Density-matrix bounds for FCO⁺ as O–C–F bends, (6e, 5o)

The model geometry is linear, with these bond lengths in Å: C–O 1.12; C–F 1.19. From there the angle O–C–F is set to θ = 90°, 105°, 120°, 135°, 150°, 165° and 180°. At each point H is the Coulomb Hamiltonian of 6 electrons in the 5 natural orbitals of a ¹A′ CASSCF/cc-pVDZ solution, with 8 inner orbitals (7 a′, 1 a″) kept full. This finite model is defined by its integrals in double precision, and its lower bounds say nothing about the continuum.

Orbitals at 165° (Cs labels; main atomic weights):
1 (a′): on O; O 2s 49%, O 2p 46%
2 (a″): π(C–O); O 2p 69%, C 2p 27%
3 (a′): in-plane π(C–O); O 2p 68%, C 2p 26%
4 (a′): in-plane π*(C–O); C 2p 55%, O 2p 29%
5 (a″): π*(C–O); C 2p 60%, O 2p 27%

E(θ) is H's lowest singlet eigenvalue, in millihartree (mEh) from −211.786 hartree. The correlation energy will mean its depth below the restricted Hartree–Fock solution of H that is reached from Φ, the closed-shell determinant of these orbitals with most weight in that state. How do the lower bounds hold up along this path, and do MP2 or coupled cluster fall below them?

Energy bounds are rounded outwards (lower ones down, upper ones up), and MP2, CCSD and CCSD(T) energies towards E. The bounds' gaps, and the percentages that follow, come from the printed numbers.

⟨H⟩ is linear in the one- and two-electron density matrices (the moments), so its minimum under conditions that every state obeys is a lower bound, here certified in interval arithmetic. The minimizing moments are called the optimum. With annihilators a, occupations n = a†a and their total N, ⟨B†B⟩ ≥ 0 for any linear combination B of monomials aa (D), a†a† (Q) or a†a (G). For aaa (T1) or a†aa (T2), the three-electron terms cancel in ⟨B†B + BB†⟩ ≥ 0. The moments are spin-invariant, and obey the sum rules ⟨X(N − 6)⟩ = ⟨XS_z⟩ = 0 for X = 1 or a†a.

Full CI gives the trial state Ψ (¹A′), which is numerically exact, so the gaps below are the lower bounds' own slack.
θ | natural occupations | weight of Φ | correlation energy | E ≤
90° | 2.00 1.95 1.71 0.29 0.05 | 0.83 | 139 | 159.028
105° | 2.00 1.95 1.82 0.18 0.05 | 0.89 | 128 | 53.816
120° | 2.00 1.95 1.89 0.12 0.05 | 0.92 | 114 | −13.165
135° | 2.00 1.95 1.92 0.08 0.05 | 0.93 | 104 | −54.859
150° | 2.00 1.95 1.94 0.07 0.05 | 0.94 | 96.8 | −79.414
165° | 2.00 1.95 1.95 0.06 0.05 | 0.95 | 91.4 | −91.544
180° | 2.00 1.95 1.95 0.05 0.05 | 0.95 | 88.9 | −94.750

Lower bounds, with each gap as a share of the correlation energy:
θ | DQ | DQG | DQG+T1 | DQG+T1+T2
90° | −137 (213%) | 151.35 (5.5%) | 155.92 (2.2%) | 158.609 (0.30%)
105° | −237 (227%) | 47.28 (5.1%) | 50.31 (2.7%) | 53.003 (0.64%)
120° | −289 (242%) | −18.17 (4.4%) | −16.31 (2.8%) | −14.034 (0.76%)
135° | −314 (249%) | −58.81 (3.8%) | −57.59 (2.6%) | −55.701 (0.81%)
150° | −323 (252%) | −82.66 (3.4%) | −81.80 (2.5%) | −80.208 (0.82%)
165° | −323 (253%) | −94.31 (3.0%) | −93.70 (2.4%) | −92.292 (0.82%)
180° | −322 (256%) | −97.31 (2.9%) | −96.83 (2.3%) | −95.477 (0.82%)
mean seconds | 0.03 | 0.06 | 0.09 | 0.3

Next is the DQG optimum, uncertified. An eigenvalue is the least value of a condition's mean square over B with coefficients of norm 1 (– if above −10⁻⁵).
θ | DQG gap | largest difference from Ψ's occupations | T1 eigenvalue | T2 eigenvalue | gap closed by T1
90° | 7.678 | 0.011 | −0.012 | −0.019 | 60%
105° | 6.536 | 0.015 | −0.0084 | −0.014 | 46%
120° | 5.005 | 0.012 | −0.0050 | −0.0087 | 37%
135° | 3.951 | 0.0083 | −0.0029 | −0.0052 | 31%
150° | 3.246 | 0.0061 | −0.0021 | −0.0035 | 26%
165° | 2.766 | 0.0047 | −0.0016 | −0.0024 | 22%
180° | 2.56 | 0.0042 | −0.00089 | −0.0016 | 19%

At 90°, where the DQG gap is largest in mEh, Ψ has the leading weights |22200⟩ 0.834, |22020⟩ 0.127, |21111⟩ 0.021 (digits are occupations of that point's natural orbitals, in order). The DQG optimum violates T2, for example on orbitals 2 [π(C–O)], 3 [mixed] and 5 [π*(C–O, C–F)]. Take B₁ = a†₅↓a₅↑a₂↑ and B₂ = a†₃↓a₃↑a₂↑ (braces are anticommutators).
rounded mean of | Ψ | DQG
{B₁†, B₁} = n₂↑n₅↑(1−n₅↓) + (1−n₂↑)(1−n₅↑)n₅↓ = n₅↓ + n₂↑n₅↑ − n₂↑n₅↓ − n₅↑n₅↓ | 0.005 | 0.002
{B₂†, B₂} = n₂↑n₃↑(1−n₃↓) + (1−n₂↑)(1−n₃↑)n₃↓ | 0.002 | −0.002
{B₁†, B₂} = [n₂↑ + (1−n₂↑)]a†₃↓a†₅↑a₅↓a₃↑ = a†₃↓a†₅↑a₅↓a₃↑ | 0.003 | 0.007
The last column's −0.002 for B₂ is already impossible, and the cross term makes it worse. For B = B₁ − B₂, ⟨B†B + BB†⟩ = 0.002 − 0.002 − 2×0.007 = −0.014, against 0.001 in Ψ. Alone, this 2×2 block gives E ≥ 152.64, closing 17% of the gap.

That optimum also violates T1, for example on orbitals 3 [mixed], 4 [in-plane π*(C–O)] and 5 [π*(C–O, C–F)]. Take B₁ = a₅↓a₄↑a₃↑ and B₂ = a₅↑a₄↑a₃↓.
rounded mean of | Ψ | DQG
{B₁†, B₁} = n₃↑n₄↑n₅↓ + (1−n₃↑)(1−n₄↑)(1−n₅↓) = 1 − n₃↑ − n₄↑ − n₅↓ + n₃↑n₄↑ + n₃↑n₅↓ + n₄↑n₅↓ | 0.005 | 0.003
{B₂†, B₂} = n₃↓n₄↑n₅↑ + (1−n₃↓)(1−n₄↑)(1−n₅↑) | 0.002 | −0.002
{B₁†, B₂} = [n₄↑ + (1−n₄↑)]a†₃↑a†₅↓a₅↑a₃↓ = a†₃↑a†₅↓a₅↑a₃↓ | 0.003 | 0.007
The last column's −0.002 for B₂ is already impossible, and the cross term makes it worse. For B = B₁ − B₂, ⟨B†B + BB†⟩ = 0.003 − 0.002 − 2×0.007 = −0.013, against 0.001 in Ψ. Alone, this 2×2 block gives E ≥ 152.46, closing 14% of the gap.

At 165°, Ψ has the leading weights |22200⟩ 0.948, |21111⟩ 0.021, |22020⟩ 0.015. The DQG optimum violates T1, for example on orbitals 3 [in-plane π(C–O)], 4 [in-plane π*(C–O)] and 5 [π*(C–O)]. Take B₁ = a₅↑a₄↑a₃↓ and B₂ = a₅↓a₄↑a₃↑.
rounded mean of | Ψ | DQG
{B₁†, B₁} = n₃↓n₄↑n₅↑ + (1−n₃↓)(1−n₄↑)(1−n₅↑) = 1 − n₃↓ − n₄↑ − n₅↑ + n₃↓n₄↑ + n₃↓n₅↑ + n₄↑n₅↑ | 0.0066 | 0.0062
{B₂†, B₂} = n₃↑n₄↑n₅↓ + (1−n₃↑)(1−n₄↑)(1−n₅↓) | 0.0011 | 0.0012
{B₁†, B₂} = [n₄↑ + (1−n₄↑)]a†₃↓a†₅↑a₅↓a₃↑ = a†₃↓a†₅↑a₅↓a₃↑ | 0.0027 | 0.0036
For B = B₁ − 2B₂, the last column gives ⟨B†B + BB†⟩ = 0.0062 + 4×0.0012 − 4×0.0036 = −0.0034, against 0.0002 in Ψ. Alone, this 2×2 block gains next to nothing.

At 180°, Ψ has the leading weights |22200⟩ 0.950, |21111⟩ 0.020, |20220⟩ 0.013. The DQG optimum violates T2, for example on orbitals 2, 3 [π(C–O)] and 5 [π*(C–O)]. Take B₁ = a†₂↓a₅↓a₃↑ and B₂ = a†₂↑a₅↑a₃↑.
rounded mean of | Ψ | DQG
{B₁†, B₁} = (1−n₂↓)n₃↑n₅↓ + n₂↓(1−n₃↑)(1−n₅↓) = n₂↓ − n₂↓n₃↑ − n₂↓n₅↓ + n₃↑n₅↓ | 0.0073 | 0.0064
{B₂†, B₂} = (1−n₂↑)n₃↑n₅↑ + n₂↑(1−n₃↑)(1−n₅↑) | 0.0013 | 0.0010
{B₁†, B₂} = −[n₃↑ + (1−n₃↑)]a†₂↑a†₅↓a₅↑a₂↓ = −a†₂↑a†₅↓a₅↑a₂↓ | −0.0025 | −0.0034
In the last column the cross term's size exceeds the Cauchy–Schwarz limit √(0.0064×0.0010) = 0.0025. For B = B₁ + 2B₂, ⟨B†B + BB†⟩ = 0.0064 + 4×0.0010 − 4×0.0034 = −0.0032, against 0.0025 in Ψ. Alone, this 2×2 block, the better of two tried, gives E ≥ −97.28, closing 1.2% of the gap.

MP2, CCSD (iterated from the CISD amplitudes) and CCSD(T) are floating-point values for the same H, on the restricted Hartree–Fock solution that Φ relaxes to.
θ | HOMO–LUMO gap (hartree) | MP2 | CCSD | CCSD(T)
90° | 0.53 | 204.5 | 162.7 | 159.76
105° | 0.63 | 78.7 | 56.0 | 54.95
120° | 0.74 | 4.4 | −10.9 | −12.19
135° | 0.83 | −40.4 | −52.8 | −54.04
150° | 0.91 | −66.6 | −77.55 | −78.71
165° | 0.97 | −79.8 | −89.86 | −90.92
180° | 1.00 | −83.7 | −93.11 | −94.15
All the values shown lie above the upper bounds, and so above E.

One point's lower bound and another's upper bound enclose E(90°) − E(180°), which the trial energies put at 253.778.
conditions | at least | at most | width over that
DQG | 151.35 − (−94.750) = 246.1 | 159.028 − (−97.31) = 256.338 | 4.0%
DQG+T1 | 155.92 − (−94.750) = 250.67 | 159.028 − (−96.83) = 255.858 | 2.0%
DQG+T1+T2 | 158.609 − (−94.750) = 253.359 | 159.028 − (−95.477) = 254.505 | 0.45%
DQG proves that 180° is the lowest of these points in this orbital space, whereas DQ cannot rule out 90°, 105°, 120°, 135°, 150° or 165°.